Fermions at fillings 1/5, 3/8 and 2/3 of the n = 1 Landau level, with dipolar repulsion

Spin-polarized fermions on the infinite plane are confined to the n = 1 Landau level, with ν particles per flux quantum. Lengths are in magnetic lengths. Parallel dipoles stand side by side in a frozen Gaussian transverse state with oscillator length 0.6. The net contact term is tuned to zero, and the rest falls as 1/r³. The pair potential is v(r) = (4/√π) ∫₀^∞ s² exp(−s²r²) ds/(1 + 0.72s²)^(3/2). The level's form factor is F = 1 − (1/2)x, with x = k². We bound ε, the least interaction energy per particle less the uniform mean field, in this projected model.

Bounds are rounded outwards: lower ones and their terms down, and upper ones (the trial states' energies) up. Gaps and percentages come from the printed numbers.

The guiding centres Rⱼ have a structure factor s = ⟨|Σⱼ exp(ik·Rⱼ)|²⟩/N ≥ 0, averaged over angles and without the mean density's peak. Write x = k² and [f] = ∫s f exp(−x/2) dx. A particle has on average aₘ = 2ν − 2(−1)ᵐ + [Lₘ] ≥ 0 partners of relative angular momentum m, with Laguerre's Lₘ(x). The statistics make aₘ = 0 for even m. Pairs of holes can't be negative in number either, so aₘ ≥ 8 − 4/ν for odd m. With U = (1 − (1/2)x)² v̂/(4π), ε = ε₀ + [U]/2, where ε₀ = −½∫U exp(−x/2) dx = −0.22022, rounded down. Since s ≥ 0, any W ≤ U has [W] ≤ [U]. A certificate is a W whose moment the constraints bound from below. Interval arithmetic proves each inequality for all x > 0.

Those are the pair constraints. For three-fermion operators O, ⟨O†O + OO†⟩ ≥ 0 gives matrix conditions on the same unknowns. T2 is for a pair with odd m and a hole with angular momentum j about it, up to some m + j. Its diagonal is aₘ/4 + [ψ] ≥ 1, where ψ = 2(i!/(i + l)!) xˡ Lᵢ⁽ˡ⁾(x)² exp(−x/2), i = min(m, j) and l = |m − j|. T1 is for three particles, up to some total angular momentum, and starts with 3a₁ + a₃ ≥ 16 − 16/(3ν).

ν = 1/5.
W = 0.1176L₀ + 0.0269L₁ + 0.0858L₂ + 0.0182L₃ = 0.2485 − 0.2531x + 0.1404x²/2 − 0.0182x³/6 ≤ U

x | 0.5 | 1 | 1.8 | 4 | 7.6 | 10 | 15
U | 0.2279 | 0.0841 | 0.0027 | 0.1921 | 1.049 | 1.796 | 3.577
W | 0.1391 | 0.0626 | 0.0027 | 0.1652 | 1.048 | 1.704 | 2.010

So [W] = 0.3166 − 0.497ν + 0.0269a₁ + 0.0182a₃, and ε ≥ −0.22022 + 0.10860 = −0.11162.

ν = 3/8. Use T2 for m = 1 and j = 2, with ψ = x(2 − x)² exp(−x/2). The optimum with pair constraints alone violates it, with a₁/4 + [ψ] = 0.726.
W = 0.072L₀ + 0.00625L₁ + 0.064L₂ + 0.007L₃ + 0.025ψ = 0.14925 − 0.15525x + 0.085x²/2 − 0.007x³/6 + 0.025ψ ≤ U

x | 0.5 | 1 | 2 | 4 | 5.8 | 11.8 | 15
U | 0.2279 | 0.0841 | 0 | 0.1921 | 0.5671 | 2.409 | 3.577
W | 0.1040 | 0.0505 | −0.0006 | 0.1877 | 0.5661 | 2.396 | 3.481

So [W] = 0.2705 − 0.2985ν + 0.007a₃ + 0.025(a₁/4 + [ψ] − 1), and ε ≥ −0.22022 + 0.07928 = −0.14094.

ν = 2/3. Use T2 for m = 1 and j = 2, with ψ = x(2 − x)² exp(−x/2). The optimum with pair constraints alone violates it, with a₁/4 + [ψ] = 0.884.
W = 0.0724L₀ + 0.00635L₁ + 0.0639L₂ + 0.0069L₃ + 0.0254ψ = 0.14955 − 0.15485x + 0.0846x²/2 − 0.0069x³/6 + 0.0254ψ ≤ U

x | 0.5 | 1 | 2 | 4 | 6 | 11.4 | 15
U | 0.2279 | 0.0841 | 0 | 0.1921 | 0.6163 | 2.270 | 3.577
W | 0.1048 | 0.0513 | −0.0002 | 0.1884 | 0.6163 | 2.263 | 3.499

So [W] = 0.0859 + 0.0069(a₃ − 2) + 0.0254(a₁/4 + [ψ] − 1), and ε ≥ −0.22022 + 0.04295 = −0.17727.

Upper bounds come from Hartree–Fock states. Uniform occupation gives νε₀, and each density wave adds its direct energy less its exchange. Two crystals that converged poorly are left out.

State | ν = 1/5 | ν = 3/8 | ν = 2/3
uniform occupation | −0.0440 | −0.0825 | −0.1468
stripes | −0.0811 (period 5) | −0.1182 (period 4.9) | −0.1653 (period 4.9)
triangular Wigner crystal | −0.0932 | −0.1174 | −0.1667 (of holes)
triangular crystal of 2-particle bubbles | – | −0.1205 | −0.1658 (of holes)
triangular crystal of 3-particle bubbles | – | −0.1071 | –

Optimized lower bounds follow, first from the pair constraints up to a given m, and last with one group of them left out.

Constraints | ν = 1/5 | ν = 3/8 | ν = 2/3 | Time
s ≥ 0 alone | −0.2203 | −0.2203 | −0.2203 | –
m ≤ 1 | −0.2203 | −0.2203 | −0.2203 | 0.03 s
m ≤ 3 | −0.1116 | −0.1444 | −0.1790 | 0.03 s
m ≤ 5 | −0.1021 | −0.1442 | −0.1789 | 0.06 s
m ≤ 7 | −0.1011 | −0.1441 | −0.1788 | 0.05 s
m ≤ 11 | −0.1010 | −0.1436 | −0.1785 | 0.08 s
m ≤ 15 | −0.1009 | −0.1435 | −0.1784 | 0.1 s
m ≤ 19 | −0.1008 | −0.1435 | −0.1784 | 0.1 s
pairs and T1 to 15 | −0.1008 | −0.1421 | −0.1784 | 0.2 s
pairs and T2 to 4 | −0.1008 | −0.1402 | −0.1771 | 0.2 s
pairs and T2 to 10 | −0.1006 | −0.1362 | −0.1750 | 0.5 s
pairs and T1 to 15 and T2 to 16 | −0.0998 | −0.1341 | −0.1742 | 1.2 s
m ≤ 19 without the statistics' zeros | −0.1009 | −0.1439 | −0.1786 | –
m ≤ 19 without aₘ ≥ 0 | −0.1298 | −0.1496 | −0.1784 | –
m ≤ 19 without hole pairs | – | – | −0.1826 | –

With gaps relative to the best trial state's gain over uniform occupation:
At ν = 1/5, −0.0998 ≤ ε ≤ −0.0932 (13%); T1 and T2 close 13% of the gap that pairs leave.
At ν = 3/8, −0.1341 ≤ ε ≤ −0.1205 (36%); T1 and T2 close 41% of the gap that pairs leave.
At ν = 2/3, −0.1742 ≤ ε ≤ −0.1667 (38%); T1 and T2 close 36% of the gap that pairs leave.

The first amplitudes at the relaxations' optima are uncertified, and 0 means under 0.0005.

m | 1 | 3 | 5 | 7
pseudopotential Vₘ | 0.0898 | 0.0554 | 0.0186 | 0.00965
ν = 1/5: aₘ with pair constraints | 0 | 0 | 0 | 0.83
with T1 and T2 | 0 | 0 | 0.20 | 1.57
in the best trial state | 0.01 | 0.17 | 0.71 | 1.39
ν = 3/8: aₘ with pair constraints | 0.45 | 0 | 5.12 | 1.55
with T1 and T2 | 0.90 | 0.08 | 2.99 | 1.62
in the best trial state | 1.09 | 0.66 | 1.48 | 1.92
ν = 2/3: aₘ with pair constraints | 2.06 | 2.00 | 4.54 | 2.62
with T1 and T2 | 2.30 | 2.00 | 3.45 | 2.86
in the best trial state | 2.14 | 2.70 | 3.04 | 2.76